Confining the equilibrium size of ¹Σg⁺ in two electrons on four charges 1/3 (line)

Two electrons move in the continuum around fixed point charges: X(1), X(2), X(3) and X(4) lie on a line in that order, with spacing R. In atomic units Ĥ = h₁ + h₂ + 1/r₁₂ + C/R, with h = −∇²/2 − (1/3)/r_X(1) − (1/3)/r_X(2) − (1/3)/r_X(3) − (1/3)/r_X(4). Here C/R is the centres' exact repulsion, so C is 3·(1/9)/1 + 2·(1/9)/2 + (1/9)/3 ≈ 0.481. The point group is D∞h, of whose rotations about the z axis only multiples of 45° are used to sort the states. E(R) is the lowest level in ¹Σg⁺ (totally symmetric). Where is its minimum, with the shape held fixed?

Bounds are rounded outwards (lower ones down, upper ones up), C is rounded down in the bound for small R, and each chord's constant term comes from its rounded slope. Gaps and percentages come from the printed numbers, and the gaps are rounded up.

At each size, h is replaced by certified lower bounds on its levels, and 1/r₁₂ by the smaller (Q r₁₂ Q)⁻¹ on a set Q of orbital pairs. That is Bazley's lower bound on E, and it also gives a ρ below the next level. A normalized ψ of K correlated Gaussians gives the upper bound λ, with residual r = (Ĥ − λ)ψ. For a shift c that makes Ĥ + c positive, (Ĥ − E)(Ĥ − ρ)/(Ĥ + c) ≥ 0. This weighted form of Temple's inequality puts E within the gap μ(ρ + c)/(ρ − λ) of λ, for a certified μ ≥ ⟨r|(Ĥ + c)⁻¹|r⟩, rounded up far enough to cover the rounding of λ. An uncertified scan with a small basis locates the well and guides the choice of sizes. At R = 1.82, where ρ = −0.201 and c = 0.976:

K | λ | weighted gap
8 | −0.2671 | 0.00332·0.775/0.0661 ≤ 0.0390
16 | −0.26832 | 0.000580·0.775/0.06732 ≤ 0.00668
32 | −0.26850 | 0.000114·0.775/0.06750 ≤ 0.00131
64 | −0.268546 | 1.04×10⁻⁵·0.775/0.067546 ≤ 0.000120
128 | −0.2685499 | 9.47×10⁻⁷·0.775/0.0675499 ≤ 0.0000109
256 | −0.26855020 | 1.40×10⁻⁷·0.775/0.06755020 ≤ 0.00000161

The well's lowest upper bound is U = −0.26855020, at R = 1.82. Other sizes, each with its own c, can do with fewer Gaussians where they lie well above that:

R | Bazley | ρ | K | λ | weighted gap | best lower bound L | seconds
0.9 | −0.2001 | −0.095 | 8 | −0.1914 | 0.00292·1.341/0.0964 ≤ 0.0407 | −0.2001 | 15
1.5 | −0.2691 | −0.189 | 64 | −0.264293 | 9.64×10⁻⁶·0.871/0.075293 ≤ 0.000112 | −0.264405 | 21
1.72 | −0.2721 | −0.198 | 128 | −0.26819902 | 8.07×10⁻⁷·0.803/0.07019902 ≤ 0.00000924 | −0.26820826 | 31
1.792 | −0.2722 | −0.200 | 256 | −0.26851951 | 9.26×10⁻⁸·0.792/0.06851951 ≤ 0.00000108 | −0.26852059 | 79
1.813 | −0.2721 | −0.200 | 256 | −0.26854705 | 1.18×10⁻⁷·0.775/0.06854705 ≤ 0.00000134 | −0.26854839 | 70
1.82 | −0.2722 | −0.201 | 256 | −0.26855020 | 1.40×10⁻⁷·0.775/0.06755020 ≤ 0.00000161 | −0.26855181 | 83
1.835 | −0.2722 | −0.201 | 256 | −0.268547220 | 8.67×10⁻⁸·0.777/0.067547220 ≤ 0.000000998 | −0.268548218 | 73
1.857 | −0.2719 | −0.201 | 256 | −0.26851967 | 1.13×10⁻⁷·0.78/0.06751967 ≤ 0.00000131 | −0.26852098 | 76
1.94 | −0.2714 | −0.202 | 128 | −0.26819292 | 8.69×10⁻⁷·0.75/0.06619292 ≤ 0.00000985 | −0.26820277 | 31
2.23 | −0.2678 | −0.205 | 64 | −0.265079 | 1.12×10⁻⁵·0.68/0.060079 ≤ 0.000127 | −0.265206 | 17
3.4 | −0.2444 | −0.200 | 8 | −0.2420 | 0.00280·0.519/0.0420 ≤ 0.0346 | −0.2444 | 13
7 | −0.1922 | −0.160 | 8 | −0.1906 | 0.00235·0.342/0.0306 ≤ 0.0263 | −0.1922 | 12
15 | −0.1450 | −0.138 | 8 | −0.1433 | 0.00240·0.34/0.0053 ≤ 0.1540 | −0.1450 | 15

Scaling lengths by R turns R²Ĥ into a kinetic energy plus R times a fixed potential, so R²E is concave and lies above its chords. Between sizes a and b, R²(E − U) is therefore at least its own chord less |U|(R − a)(b − R). Give each size with L > U the reach w = R√((L − U)/|U|), rounded down. By Cauchy–Schwarz, E stays above U between two sizes whose reaches add up to more than the step between them:

R | L − U | w | w + next w, against the step
0.9 | 0.06845020 | 0.454 | 0.64 > 0.6
1.5 | 0.00414520 | 0.186 | 0.2473 > 0.22
1.72 | 0.00034194 | 0.0613 | 0.0801 > 0.072
1.792 | 0.00002961 | 0.0188 | 0.0235 > 0.021
1.813 | 0.00000181 | 0.0047 | —
1.82 | −0.00000161 | no reach | —
1.835 | 0.000001982 | 0.00498 | 0.02428 > 0.022
1.857 | 0.00002922 | 0.0193 | 0.089 > 0.083
1.94 | 0.00034743 | 0.0697 | 0.3177 > 0.29
2.23 | 0.00334420 | 0.248 | 1.258 > 1.17
3.4 | 0.02415020 | 1.01 | 4.74 > 3.6
7 | 0.07635020 | 3.73 | 13.83 > 8
15 | 0.12355020 | 10.1 | —

For small R, uniting the centres and dropping the electrons' repulsion (1s², charge 4/3) gives E ≥ −16/9 + 0.4814/R, which is at least −0.18 up to R = 0.3. Its reach there is 0.172, and 0.626 > 0.6 joins it to R = 0.9. For large R, the lowest level of h is above −0.1134 at R = 15 and never falls on stretching (Lieb and Simon), so from there on E ≥ −0.2268 > U. Over all R, then, E is lowest between R = 1.813 and 1.835 (±0.60%). The chords there, rounded down to R²E ≥ 0.88905244 − 0.97725465R and 0.89541494 − 0.98075053R, keep E above −0.2685519 and −0.2685548, so that minimum is in [−0.2685548, −0.26855020]. The minimum is between 0.15743908 and 0.1574437 below separated centres with one 1s electron on a charge 1/3 and one 1s electron on another charge 1/3 (−1/18 − 1/18 = −1/9), a depth known to ±0.0015%. Other ways of breaking up, or of changing shape, may lie lower. Bazley's bounds alone first exceed U at R = 0.9 and 2.23, going outwards.